Three proposed lower bounds for 9 electrons (6 up, 3 down) in a 2D trap

In the 2D continuum and in oscillator units, 9 electrons (6 up, 3 down) have H = Σ (pᵢ² + rᵢ²)/2 + Σ 3/(4rᵢⱼ), with 36 pairs. E is the lowest energy.
Test these claims.
(a) Use 1/r ≥ 3/(2·2.5) − r²/(2·2.5³). An antisymmetric state of 9 fermions needs 17 quanta, so E ≥ 1 + 25·√(1 − 6.75/2.5³) + 40.5/2.5.
(b) Keep 0.6 of the trap with the kinetic energy, which scales the energy without repulsion, 19, and 0.4 with the repulsion, for a classical minimum: E ≥ 19·√0.6 + 0.4^(1/3)·40.5/6.75^(1/3).
(c) The oscillator shells give at least 19, and by convexity the classical potential energy is at least 40.5/6.75^(1/3), so E ≥ 19 + 40.5/6.75^(1/3).

Final and intermediate bounds are rounded outwards (lower ones down, upper ones up) unless marked otherwise, with their coefficients rounded in the safe direction. Gaps come from the printed bounds.

1. A determinant. Fill the unit oscillator's orbitals, labelled by right and left circular quanta: (0,0) (1,0) (0,1) (2,0) (1,1) (0,2) for spin up; (0,0) (1,0) (0,1) for spin down. The pair distribution follows from the form factors ⟨a|e^(ik·r)|b⟩, quoted without e^(−x/2), where x = k²/2. Each mode contributes the Laguerre polynomial Lₙ(y) on the diagonal, and the squared modulus (m!/n!)y^(n−m)[Lₘ^(n−m)(y)]² between m < n quanta, with y = x/2.
The diagonal form factors sum to 9 − 5x + x²/2, whose square is 81 − 90x + 34x² − 5x³ + x⁴/4.
Exchange removes the sum of all squared moduli, 6 + 4x² − x³ + x⁴/4 (spin up) and 3 + x² (spin down).
Halving the rest, Σ⟨e^(ik·rᵢⱼ)⟩ = (36 − 45x + 29x²/2 − 2x³)e^(−x). By Fourier transformation, xʲe^(−x) adds to ⟨rˢ⟩ the Gaussian's value times (−s/2)(1 − s/2)…(j − 1 − s/2).
In Σ⟨1/rᵢⱼ⟩ the powers of x count as 1, 1/2, 3/4, 15/8 times √(π/2), which gives (36 − 45/2 + 87/8 − 15/4)·√(π/2) ≤ 25.850.
No particle can lose a quantum, so the centre of mass is in its ground state, and the relative motion has the oscillator energy 10 + 8 = 18, half of it kinetic.

2. The upper bound. Stretching only the relative coordinates by t gives ⟨H⟩ ≤ 1 + 9/t² + 9t² + 19.388/t. At t = 1.24, E ≤ 36.33.

3. A bound that holds. 1/r is convex in r², so 1/r ≥ 3/(2d) − r²/(2d³) for any d > 0, which leaves a solvable oscillator. The sum of rᵢⱼ² is the particle number times the sum of squared distances from the centre of mass, so only the relative modes soften, to a frequency Ω. Here Ω² = 1 − 6.75/d³ and the constant is 40.5/d. Filling shells, the relative modes give at least 18Ω. At and near the optimized d:
d = 2.2: Ω = √(1 − 6.75/2.2³) ≥ 0.6050 and E ≥ 1 + 18·0.6050 + 40.5/2.2 ≥ 30.29
d = 2.5: Ω = √(1 − 6.75/2.5³) ≥ 0.7536 and E ≥ 1 + 18·0.7536 + 40.5/2.5 ≥ 30.76
d = 3.1: Ω = √(1 − 6.75/3.1³) ≥ 0.8794 and E ≥ 1 + 18·0.8794 + 40.5/3.1 ≥ 29.89

4. The claims.
(a) comes to about 36.04, which the bounds here don't decide. The argument fails. The spatial function is antisymmetric only within the 6 up and the 3 down, which needs ten quanta.
(b) comes to 30.50 (rounded down), and is sound. The trap is at least Σ rᵢⱼ²/18, and each of the 36 terms 0.4r²/18 + 3/(4r) is bounded by its own minimum.
(c) comes to 40.42 (rounded down), and is false: the trial state lies at least 4.09 below it. Both numbers use the whole trap.

Result: 30.76 ≤ E ≤ 36.33. Relative to the trial energy's rise above the free level, 36.33 − 19 = 17.33, the gaps are 32.1% (tangent) and 33.6% (claim (b)).